The critical coupling of a well with an algebraic tail in three dimensions

(a) A particle in three dimensions has H = p² − λv, with ħ = 1, v = y²(3/2 − y) and y = 1/(1 + r²). Enclose the coupling λ₁ above which it has a negative level with angular momentum ℓ = 3.
(b) As in (a), with v = y²(4 − y).

Bounds are rounded outwards (lower ones down, upper ones up). Gaps and percentages come from the rounded numbers as printed.

(a) Writing ψ = r³Yf(r), with Y a spherical harmonic, makes f a radial function in 9 dimensions, with ∇²f = f″ + 8f′/r and weight r⁸. Below, f, g, h and both sides of the rule for −∇² carry an unwritten factor y^(7/2), which gives the zero-energy decay. Let G invert f ↦ −∇²f; here −∇² takes yⁿ to (4n + 14)[(n + 9/2)yⁿ⁺² − nyⁿ⁺¹]. Then 1/λ₁ is the top eigenvalue of the positive Birman–Schwinger operator K = Gv. The trace of K is ∫rv dr/7 = 1/14, so λ₁ ≥ 14.

For f > 0 and g = Kf, −∇²g = vf, so Barta's inequality and the Rayleigh quotient of g give inf f/g ≤ λ₁ ≤ ∫vfg/∫vg². Integrals use ∫yⁿ⁺¹/∫yⁿ = (2n + 5)/(2(n + 7)) with that factor squared and the weight, in units of ∫y².

With f = 1, vf = 3y²/2 − y³ and g = (1/1386)h, where h = 29 − 14y.
  (29 − 14y)(f/g − 95/2) = 17/2 + 665y ≥ 0
  ∫vfh = 87/2 − 25 + 77/20 = 447/20
  ∫vh² = 2523/2 − 2059/2 + 6083/20 − 637/20 = 5043/10
So λ₁ ≥ 95/2 = 47.5 and λ₁ ≤ 1386·(447/20)/(5043/10) = 103257/1681 < 61.5.

So 47.5 ≤ λ₁ ≤ 61.5, a gap of 23% of λ₁ itself. Numerically (uncertified) λ₁ ≈ 60.51. On the same scale the lower bounds 14.0 and 47.5 miss it by 77% and 22%, and the upper by 1.6%.

(b) The trace of K is ∫rv dr/7 = 1/4, so λ₁ ≥ 4.

With f = 1, vf = 4y² − y³ and g = (1/99)h, where h = 6 − y.
  (6 − y)(f/g − 33/2) = 33y/2 ≥ 0
  ∫vfh = 24 − 5 + 11/40 = 771/40
  ∫vh² = 144 − 42 + 22/5 − 13/80 = 8499/80
So λ₁ ≥ 33/2 = 16.5 and λ₁ ≤ 99·(771/40)/(8499/80) = 50886/2833 < 17.962.

So 16.500 ≤ λ₁ ≤ 17.962, a gap of 8.2% of λ₁ itself. Numerically (uncertified) λ₁ ≈ 17.9363. On the same scale the lower bounds 4.000 and 16.500 miss it by 78% and 8.0%, and the upper by 0.14%.